Ising model on the stretched triangular lattice, with J₁, J₂, J₃, Y and h

The infinite stretched triangular lattice consists of the integer points (x, y) with x + y even, with metric R² = x² + 5y². Each site has a spin σ = ±1, and H = Σ J σᵢσⱼ + Σ Y σᵢσⱼσₖσₗ − Σ h σᵢ, counting each pair once, with couplings labelled by symmetry class. Y acts on every image of the parallelogram (0,0), (2,0), (−1,1), (1,1) (2 per site).

class | R² | example | pairs per site
1 | 4 | (0,0) to (2,0) | 1
2 | 6 | (0,0) to (1,1) | 2
3 | 14 | (0,0) to (3,1) | 2

Bound the ground-state energy per site, E₀, for (J₁, J₂, J₃, Y, h) = (6, 2, 1, 1, 5), (4, 1, 2, 1, 1) and (5, 4, −2, −1, 5).

With spatial averages M = ⟨σ⟩, C = ⟨σᵢσⱼ⟩ and U = ⟨σᵢσⱼσₖσₗ⟩, the energy per site is E = J₁C₁ + 2J₂C₂ + 2J₃C₃ + 2YU − hM. An inequality that holds in every state of a small cluster can be averaged over all the cluster's symmetry images. That makes it a linear constraint on these moments in any configuration, periodic or not. Below, a, b, c, … are the values on a cluster's sites, in order, and brackets give the classes of their pairs. Each step adds a constraint that the last optimum violates, and minimizes E again. The steps were picked from a wider search, with the final certificate known.

For (6, 2, 1, 1, 5), E = −5M + 6C₁ + 4C₂ + 2C₃ + 2U. Term by term, E ≥ −19 at the moments (M, C₁, C₂, C₃, U) = (1, −1, −1, −1, −1).
On the pair a (0,0), b (2,0) [in class 1], L₁ = ⟨(1−a)(1−b)⟩ = 1 − 2M + C₁ ≥ 0. It was −2 at the last optimum; now linear programming gives E ≥ −14 at (0, −1, −1, −1, −1).
On the triangle a (−2,0), b (0,0), c (1,1) [ab in class 1; bc in 2; ac in 3], ⟨(a+b+c)²⟩ = 3 + 2C₁ + 2C₂ + 2C₃ ≥ 1, as the sum is odd, so L₂ = 1 + C₁ + C₂ + C₃ ≥ 0. It was −2; now E ≥ −10 at (0, −1, −1, 1, −1).
On (0,0), (2,0), (1,1) [ab in 1; ac, bc in 2], (a+b+c)² ≥ 1 gives L₃ = 1 + C₁ + 2C₂ ≥ 0. It was −2; now E ≥ −8 at (0, −1, 0, 0, −1).
On the parallelogram a (0,0), b (2,0), c (−1,1), d (1,1) [ab, cd in 1; ac, ad, bd in 2; bc in 3; abcd in U], ⟨(1−a)(1−b)(1−c)(1−d) + (1+a)(1+b)(1+c)(1+d)⟩ = 2 + 4C₁ + 6C₂ + 2C₃ + 2U, so L₄ = 1 + 2C₁ + 3C₂ + C₃ + U ≥ 0. It was −2; now E ≥ −6 at (0, −1, 1, −1, −1).
On the sites of L₃, (a+b−c)² ≥ 1 gives L₅ = 1 + C₁ − 2C₂ ≥ 0. It was −2; now E ≥ −37/7 at (3/7, −1/7, 3/7, −1, −1).
On (0,0), (3,1) [in class 3], L₆ = ⟨(1−a)(1−b)⟩ = 1 − 2M + C₃ ≥ 0. It was −6/7; now E ≥ −5 at (1/3, −1/3, 1/3, −1/3, −1).
On the sites of L₄, ⟨(1−a)(1−b)(1+c)(1+d) + (1+a)(1+b)(1−c)(1−d)⟩ = 2 + 4C₁ − 6C₂ − 2C₃ + 2U, so L₇ = 1 + 2C₁ − 3C₂ − C₃ + U ≥ 0. It was −4/3; now E ≥ −23/5 at (1/5, −3/5, 1/5, −3/5, 1/5).
The certificate is E + 23/5 = (19/10)L₁ + (17/10)L₄ + (1/10)L₅ + (3/5)L₆ + (3/10)L₇, in which no term is negative. From above, a search of periodic cells suggests σ = −1 only where x ≡ 0, 1 mod 5 (5-site cell). Per cell 4 of 5, 4 of 10 and 8 of 10 pairs are antiparallel, which matches the optimum, so E₀ = −23/5.
Relative to the ordering energy (a uniformly random configuration’s energy minus this one’s), 23/5, the gap went 313%, 204%, 117%, 74%, 30%, 15%, 8.7%, 0, and dropping one constraint reopens it to 52% (L₁), 68% (L₄), 12% (L₆) or 8.7% (L₇). Dropping just L₅ costs nothing. For general couplings the multipliers are (4J₁ + 4J₂ − 12J₃ − 16Y + 3h)/10 on L₁, (2J₁ + 2J₂ + 4J₃ + 2Y − h)/10 on L₄, (6J₁ − 4J₂ + 12J₃ − 24Y − 3h)/10 on L₅, (6J₃ + 8Y + h − 2J₁ − 2J₂)/5 on L₆ and (18Y + h − 2J₁ − 2J₂ − 4J₃)/10 on L₇. Varying h alone, the proof holds for 2 ≤ h ≤ 16/3. Below 2 the structure is beaten by σ = −1 only where x − y ≡ 0 mod 4 (2-site cell), with moments (0, −1, 0, 0, 1). Above 16/3 it is beaten by σ = −1 only at (0,0), with periods (4,0), (2,2) (4-site cell), with moments (1/2, 0, 0, 0, −1).

For (4, 1, 2, 1, 1), E = −M + 4C₁ + 2C₂ + 4C₃ + 2U. With L₁ to L₇, E ≥ −16/3 at (0, −1/3, 1/3, −1, −1/3).
The certificate is E + 16/3 = (4/3)L₄ + (1/2)L₆ + (2/3)L₇ + (17/6)(1 + C₃). Take σ = −1 only where x ≡ 0, 1, 2 mod 6 (6-site cell). Per cell 4 of 6, 4 of 12 and 12 of 12 pairs are antiparallel, which matches the optimum, so E₀ = −16/3.
Relative to the ordering energy, 16/3, dropping one constraint reopens the gap to 20% (L₄), 9.4% (L₆) or 7.1% (L₇). The simpler choice of σ = −1 only where x ≡ 0, 1 mod 5 (5-site cell) has moments (1/5, −3/5, 1/5, −3/5, 1/5), so the certificate's nonzero term is 1 + C₃ = 2/5, and it lies (17/6)·(2/5) = 17/15 above the lower bound.

For (5, 4, −2, −1, 5), E = −5M + 5C₁ + 8C₂ − 4C₃ − 2U. With L₁ to L₇, E ≥ −14 at (1, 1, −1, 1, 1).
On (0,0), (1,1) [in class 2], L₈ = ⟨(1−a)(1−b)⟩ = 1 − 2M + C₂ ≥ 0. It was −2; now E ≥ −12 at (1/3, −1/3, −1/3, 1, 1).
On the parallelogram a (0,0), b (2,0), c (−1,1), d (1,1), add these lines, whose means follow the arrows:
  ad → C₂
  −bc → −C₃
  −abcd → −U
Over 2⁴ states the least sum is −1, so L₉ = 1 + C₂ − C₃ − U ≥ 0. It was −4/3; now E ≥ −28/3 at (1/3, −1/3, −1/3, 1, −1/3).
The certificate is E + 28/3 = (13/6)L₁ + (17/6)L₃ + (1/3)L₈ + 2L₉ + 2(1 − C₃). Take σ = −1 only where x ≡ 0 mod 3 (3-site cell). Per cell 2 of 3, 4 of 6 and 0 of 6 pairs are antiparallel, which matches the optimum, so E₀ = −28/3.
Relative to the ordering energy, 28/3, the gap went 50%, 29%, 0, and dropping one constraint reopens it to 1.8% (L₁), 7.1% (L₈) or 29% (L₉). Dropping just L₃ costs nothing. As M = 1/3 − (1/6)L₁ + (1/6)L₃ − (1/3)L₈, any configuration within ε of E₀ has 1/3 − ε ≤ M ≤ 1/3 + (1/17)ε.

The searches whose results were kept took 0.6 s.